The order of the low levels of Li₃⁷⁺ (line, R = 0.5 bohr)

Two electrons move in the continuum around fixed nuclei: Li(1), Li(2) and Li(3) lie on a line in that order, with spacing R, where R = 0.5. In atomic units Ĥ = h₁ + h₂ + 1/r₁₂, with h = −∇²/2 − 3/r_Li(1) − 3/r_Li(2) − 3/r_Li(3). Energies omit the nuclear repulsion, 2·9/0.5 + 9/1 = 45. The point group is D∞h, of whose rotations about the z axis only multiples of 45° are used to sort the states. Levels are numbered 1¹Σg⁺, 2¹Σg⁺, … in each sector. How much of their order can be proved?

Bounds are rounded outwards (lower ones down, upper ones up). Gaps come from the printed numbers.

The states of h below −1.95 are counted by the eigenvalues above 1 of its Birman–Schwinger kernel. Expanding that in 1950 Sturmians, with a bound on the rest, shows that eigenvalue number 31 is at most 0.959, so there are only 30: 6×σg + 4×σu + 4×πu + 2×πg + 2×δg + δu + φu. Gaussian orbitals |i⟩ approximate those, and 3×σg + πg + δg + 2×σu + 2×πu more allow for correlation. Bounds on their residuals prove h ≥ Σ eᵢ|i⟩⟨i| − 1.95(1 − P), where P projects on all 43. These are the main ones used below, with their radius about the centre of charge, their mean inverse distance from each kind of centre (which shows where they sit) and their e:

orbital | √⟨r²⟩ | ⟨1/r_Li(1)⟩ | ⟨1/r_Li(2)⟩ | e
1σg | 0.454 | 2.16 | 3.43 | −16.216
1σu | 0.657 | 2.45 | 1.86 | −11.477
1πu | 0.841 | 1.28 | 1.54 | −7.395
2σg | 0.953 | 1.54 | 1.98 | −6.963
3σg | 1.1 | 1.24 | 1.10 | −5.404
1πg | 1.3 | 1.01 | 0.98 | −4.575
2σu | 1.5 | 0.94 | 0.86 | −4.544
1δg | 1.4 | 0.80 | 0.86 | −4.012
2πu | 1.8 | 0.70 | 0.79 | −3.669
4σg | 2.0 | 0.70 | 0.86 | −3.425

Without repulsion a configuration has its bare energy, the sum of its e. A state with an electron outside P is only known to lie above −16.216 − 1.95 = −18.166, a ceiling on every bound from these orbitals. Bazley's projection restores part of the repulsion: by Cauchy–Schwarz, 1/r₁₂ is at least the operator that is (Q r₁₂ Q)⁻¹ on a set Q of configurations and 0 elsewhere, so that replacement lowers every level. Here Q holds all 1849 products, and the true Ĥ in the same space gives upper bounds (24 s). Each gap is relative to the level's distance below the one-electron ion at −16.214.

level | leading configuration (uncertified) | its bare energy | lower | upper | gap
1¹Σg⁺ | (1σg)² 99% | −16.216 − 16.216 = −32.432 | −30.381 | −30.256 | 0.89%
1³Σu⁺ | 1σg 1σu over 99% | −16.216 − 11.477 = −27.693 | −26.405 | −26.387 | 0.18%
1¹Σu⁺ | 1σg 1σu 99% | −16.216 − 11.477 = −27.693 | −25.705 | −25.568 | 1.5%
1³Πu | 1σg 1πu 99% | −16.216 − 7.395 = −23.611 | −22.412 | −22.391 | 0.34%
1¹Πu | 1σg 1πu 98% | −16.216 − 7.395 = −23.611 | −22.201 | −22.137 | 1.1%
1³Σg⁺ | 1σg 2σg 98% | −16.216 − 6.963 = −23.179 | −22.031 | −22.011 | 0.35%
2¹Σg⁺ | 1σg 2σg 72% | −16.216 − 6.963 = −23.179 | −21.862 | −21.771 | 1.6%
3¹Σg⁺ | (1σu)² 61% | −11.477 − 11.477 = −22.954 | −21.308 | −21.228 | 1.6%
2³Σg⁺ | 1σg 3σg 98% | −16.216 − 5.404 = −21.620 | −20.627 | −20.605 | 0.50%
4¹Σg⁺ | 1σg 3σg 81% | −16.216 − 5.404 = −21.620 | −20.484 | −20.403 | 1.9%
2³Σu⁺ | 1σg 2σu 98% | −16.216 − 4.544 = −20.760 | −20.008 | −19.992 | 0.42%
2¹Σu⁺ | 1σg 2σu 97% | −16.216 − 4.544 = −20.760 | −19.951 | −19.910 | 1.1%
1³Πg | 1σg 1πg 98% | −16.216 − 4.575 = −20.791 | −19.902 | −19.877 | 0.68%
1¹Πg | 1σg 1πg 97% | −16.216 − 4.575 = −20.791 | −19.888 | −19.857 | 0.85%
1³Δg | 1σg 1δg 98% | −16.216 − 4.012 = −20.228 | −19.453 | −19.429 | 0.75%
1¹Δg | 1σg 1δg 97% | −16.216 − 4.012 = −20.228 | −19.446 | −19.418 | 0.87%
2³Πu | 1σg 2πu 97% | −16.216 − 3.669 = −19.885 | −19.222 | −19.205 | 0.57%
2¹Πu | 1σg 2πu 95% | −16.216 − 3.669 = −19.885 | −19.172 | −19.137 | 1.2%
3³Σg⁺ | 1σg 4σg 96% | −16.216 − 3.425 = −19.641 | −19.026 | −19.006 | 0.72%
5¹Σg⁺ | 1σg 4σg 91% | −16.216 − 3.425 = −19.641 | −18.959 | −18.909 | 1.9%

The same calculation puts every other level at −18.545 or above, so exactly 7·1 + 4·2 + 5·3 + 4·6 = 54 states lie lower, counting each level's spin and spatial degeneracy. The proved order is 1¹Σg⁺ < 1³Σu⁺ < 1¹Σu⁺ < 1³Πu < 1¹Πu < 1³Σg⁺ < 2¹Σg⁺ < 3¹Σg⁺ < 2³Σg⁺ < 4¹Σg⁺ < 2³Σu⁺ < 2¹Σu⁺ < {1³Πg, 1¹Πg} < {1³Δg, 1¹Δg} < 2³Πu < 2¹Πu < 3³Σg⁺ < 5¹Σg⁺, with overlapping enclosures in braces. Repulsion puts 2¹Σu⁺ below 1¹Πg, although 1σg 2σu starts 0.031 above 1σg 1πg.

Separate Temple–Lehmann bounds with correlated Gaussians narrow 1¹Σg⁺ to [−30.26273067, −30.26272404], 1³Σu⁺ to [−26.38812617, −26.38811758] and 1¹Σu⁺ to [−25.5756489, −25.5756341].

Where one configuration makes up at least half of both a triplet and a singlet of the same symmetry, the best of these enclosures test Hund's rule. The means are those of the pure configuration in each spin:

configuration | levels | ⟨r₁₂⟩ | ⟨1/r₁₂⟩ | singlet − triplet | lower level
1σg 1σu | 1³Σu⁺, 1¹Σu⁺ | 0.868, 0.594 | 1.33, 2.22 | [0.81246868, 0.81249207] | triplet
1σg 1πu | 1³Πu, 1¹Πu | 0.936, 0.829 | 1.25, 1.56 | [0.190, 0.275] | triplet
1σg 2σg | 1³Σg⁺, 2¹Σg⁺ | 0.982, 0.932 | 1.21, 1.68 | [0.149, 0.260] | triplet
1σg 3σg | 2³Σg⁺, 4¹Σg⁺ | 1.15, 1.13 | 1.03, 1.14 | [0.121, 0.224] | triplet
1σg 2σu | 2³Σu⁺, 2¹Σu⁺ | 1.51, 1.50 | 0.789, 0.885 | [0.041, 0.098] | triplet
1σg 1πg | 1³Πg, 1¹Πg | 1.24, 1.24 | 0.951, 1.00 | [−0.011, 0.045] | undecided
1σg 1δg | 1³Δg, 1¹Δg | 1.40, 1.40 | 0.830, 0.849 | [−0.017, 0.035] | undecided
1σg 2πu | 2³Πu, 2¹Πu | 1.77, 1.76 | 0.700, 0.778 | [0.033, 0.085] | triplet
1σg 4σg | 3³Σg⁺, 5¹Σg⁺ | 1.93, 1.92 | 0.653, 0.751 | [0.047, 0.117] | triplet